Frustrating spins 2 on a ring of 5

All 5 sites have spin s = 2. H = Σ J Sᵢ·Sⱼ over 5 bonds:
J = 1 on 1–2, 1–5, 2–3, 3–4
J = x on 4–5
As x rises from 0, bound the first point x* at which the ground state's total spin changes.

Bounds are rounded outwards (lower ones down, upper ones up), and the intercepts and slopes of the states' lines are rounded up. Percentages come from the printed bounds.

Write H = A + xB. For x ≤ 0, Lieb–Mattis applies to the sublattices {1,3} and {2,4,5}, of spins 2×2 = 4 and 3×2 = 6, so S = 2. Let E be the lowest energy with S = 2, and F that of the other 10 sectors. Certified diagonalization (<0.1 s) gives, at x = 0:
S | multiplets | energy ≥ | slope ⟨B⟩ ≤
0 | 16 | −17.173 | −3.728
1 | 45 | −18.428 | −0.880
2 | 65 | −19.604 | 3.363
3 | 70 | −17.595 | 3.522
4 | 64 | −14.952 | 3.649
5 | 51 | −11.662 | 3.762
The 5 sectors left out have energy ≥ −7.700.

Split B into solvable pieces:
  S₄·S₅ ≥ −2×(2 + 1) = −6
So B ≥ −6. By Weyl, F ≥ −18.428 − 6x while E's state at x = 0 gives E ≤ −19.603 + 3.363x, so x* ≥ 1.175/9.363 ≥ 0.125.

E and F are concave, so they lie above their chords and below their states' lines ⟨A⟩ + x⟨B⟩. The spin holds while one of E's lines is under F's chords, and has changed once one of F's lines is under E's chords. A coarse scan first finds the spin changed at x = 0.5, so start there.
x = 0.5: E ≥ −18.144 with line −19.225 + 2.163x, and F ≥ −19.093 (S = 0) with line −17.112 − 3.96x.
  −19.603 + 3.363x minus F's chord is −1.175 at 0 and 1.1715 at 0.5, so x* ≥ 0.5×1.175/2.3465 ≥ 0.250.
  S = 1's line from x = 0, −18.427 − 0.88x, minus E's chord is 1.177 at 0 and −0.723 at 0.5, so x* ≤ 0.5×1.177/1.9 ≤ 0.310.
x = 0.28: E ≥ −18.715 with line −19.533 + 2.926x, and F ≥ −18.717 (S = 1) with line −18.378 − 1.208x.
  −19.533 + 2.926x minus F's chord is −1.105 at 0 and 0.00328 at 0.28, so x* ≥ 0.28×1.105/1.10828 ≥ 0.2791.
  −18.378 − 1.208x minus E's chord is 1.226 at 0 and −0.00124 at 0.28, so x* ≤ 0.28×1.226/1.22724 ≤ 0.2798.

So 0.2791 ≤ x* ≤ 0.2798. The width is 0.25% of the lower end, and Weyl's bound reached 45% of that end. To first order in x, S = 1 would cross at (−18.428 + 19.604)/(3.363 + 0.88) ≈ 0.277. Classical spins start to cant near 0.250. Further diagonalization finds a ground state with S = 1 at x = 0.281; S = 0 at x = 0.5, 1, 1.5 and 2; S = 1 at x = 3 and 5; S = 2 at x = 10.